Is there a gap in a four-state chain with the moves 03 ↔ 21 ↔ 30 and 23 ↔ 32?

Each site of an infinite chain has the states |0⟩, |1⟩, |2⟩, |3⟩, and H = Σhᵢ, where hᵢ acts on 2 consecutive sites as P₁ + P₂ + P₃, with orthogonal projectors on
P₁: |03⟩ − 2|21⟩ + |30⟩
P₂: 2|23⟩ − |32⟩
P₃: |11⟩
Bound Δ, the infimum of the positive spectrum over all finite defects and domain walls between zero-energy states.

All bounds are rounded outwards (lower ones down, upper ones up). The percentage width comes from the printed bounds.

The moves conserve the counts N(1) − N(2) and N(1) + N(3). Up to period 3, the repeating patterns on which no term acts are 0, 2, 3, 01, 02, 13, 001, 002, 012, 022 and 133.

Upper bounds. H maps a finite defect in such patterns only to other shapes and positions of it, and any positive level among these is at least Δ (z is the Bloch phase per step, tried at ±1). A search of hundreds of defects for low levels gave these examples:
- …222 3 222… only hops, in steps of 1. On it 5H = 5 − 2z − 2z⁻¹. At z = 1 this is 1/5.
- …000 1031 000…, …000 1211 000… and …000 1301 000… form a closed class, which stays in place. On it 6H = [[1,−2,1], [−2,10,−2], [1,−2,1]]. Here there is 1 zero mode, and the next level is (3 − √6)/3 ≤ 0.1836.
- …000 12 1010…, …000 103 0101…, …000 130 0101…, …000 1003 1010… and …000 1021 1010… form a closed class, which stays in place. On it 6H = [[4,−2,−2,0,0], [−2,2,1,1,−2], [−2,1,1,0,0], [0,1,0,1,−2], [0,−2,0,−2,10]]. Here there are 2 zero modes, and the next level is 1/6.
- …222 11 000… reaches more than 1000 shapes. Keeping 3, 10, 40, 200, 1000 of them, always adding the narrowest neighbour (widths up to 3, 10, 40, 200, 1000), and minimizing ⟨H²⟩/⟨H⟩, which ignores zero modes, gives Δ ≤ 0.106, 0.080609, 0.0805984, 0.0805984, 0.0805984.

On 3 sites, h₁+h₂ splits the strings on which it acts into connected classes. Those with the lowest nonzero levels are:
003 021 030 210 300: [[1,−2,1,0,0], [−2,4,−2,0,0], [1,−2,2,−2,1], [0,0,−2,4,−2], [0,0,1,−2,1]]/6, eigenvalues 0 (×3), 5/6, 7/6
011 (and 4 more with this spectrum): 1
023 032 212 302: [[24,−12,0,0], [−12,11,−10,5], [0,−10,20,−10], [0,5,−10,5]]/30, characteristic polynomial x²(30x² − 60x + 29), eigenvalues 0 (×2), (30 − √30)/30, (30 + √30)/30
031 211 301: [[1,−2,1], [−2,10,−2], [1,−2,1]]/6, characteristic polynomial x(3x² − 6x + 1), eigenvalues 0, (3 − √6)/3, (3 + √6)/3
033 213 231 303 321 330: [[5,−10,0,5,0,0], [−10,20,0,−10,0,0], [0,0,24,0,−12,0], [5,−10,0,10,−10,5], [0,0,−12,−10,26,−10], [0,0,0,5,−10,5]]/30, characteristic polynomial x³(x − 1)(180x² − 360x + 151), eigenvalues 0 (×3), (30 − √145)/30, 1, (30 + √145)/30
103 121 130: [[1,−2,1], [−2,4,−2], [1,−2,1]]/6, eigenvalues 0 (×2), 1
203 221 230 320: [[5,−10,5,0], [−10,20,−10,0], [5,−10,29,−12], [0,0,−12,6]]/30, characteristic polynomial x²(15x² − 30x + 13), eigenvalues 0 (×2), (15 − √30)/15, (15 + √30)/15
223 232 322 (and 1 more with this spectrum): [[4,−2,0], [−2,5,−2], [0,−2,1]]/5, eigenvalues 0, 3/5, 7/5

A short certificate, checked exactly, is M = {h₁,h₂} + ΣᵢΣ_P aᵢ(P) Pᵢ ≥ 0, where h = ΣP:
projector | a₁, a₂ | 1 − Σa
P₁ | 0.72, 0.23 | 0.05
P₂ | 0.7, 0.25 | 0.05
P₃ | 0.01, 0.94 | 0.05
The anticommutators have total weight 1 at distance 1, as in H², and farther terms commute and have products ≥ 0. So the translates of M add up to at most H² − 0.05H, and Δ ≥ 0.05.

Lower bounds. Let εₘ be the least nonzero level of m consecutive terms with open ends. Terms more than 1 apart commute, so their products are ≥ 0, and ‖h‖ ≤ 1. Squaring the block and adding its translates, as Knabe did, then gives Δ ≥ (mεₘ − 1)/(m − 1), which no length below makes positive. More flexibly, a semidefinite program makes Σᵢⱼhᵢhⱼ/(m − |i − j|) − γΣhᵢ/m + Y⊗1 − 1⊗Y ≥ 0 on the block, where Y acts on the excited states of m − 1 terms, within each class of strings that they connect. Over all translates Y cancels and only distant products are missing, so H² ≥ γH and Δ ≥ γ.
m | largest matrix | εₘ ≥ | in the class of | unknowns in Y | γ | seconds
2 | 6 | 0.1835 | 031 | 3 | 0.0626 | 0.05
3 | 15 | 0.1055 | 2031 | 32 | 0.0805983 | 0.2
4 | 35 | 0.0879 | 22031 | – | not run | 0.1
5 | 84 | 0.0829 | 222031 | – | not run | 0.3
6 | 210 | 0.0813 | 2222031 | – | not run | 1

What mattered at m = 3. Each version of that inequality is limited by a worst block state (uncertified), whose products at distance 0, 1, … add up to about the best γ, in units of its energy. With Y = 0 it has 8, 50, 42% of its energy on successive terms, whereas Y forces equal shares.
version | % of its energy in the leading parts of h | products by distance | γ
Y = 0 | P₁: 50, P₃: 42, P₂: 8 | 1.000, −1.342, ≈0 | none
no products beyond distance 1 | P₁: 49, P₃: 37, P₂: 14 | 1.0000, −0.9345 | 0.0654
full | P₁: 45, P₃: 36, P₂: 19 | 1.0000, −0.9194, ≈0 | 0.0805983

So 0.0805983 ≤ Δ ≤ 0.0805984, a width of under 0.001% of the upper bound.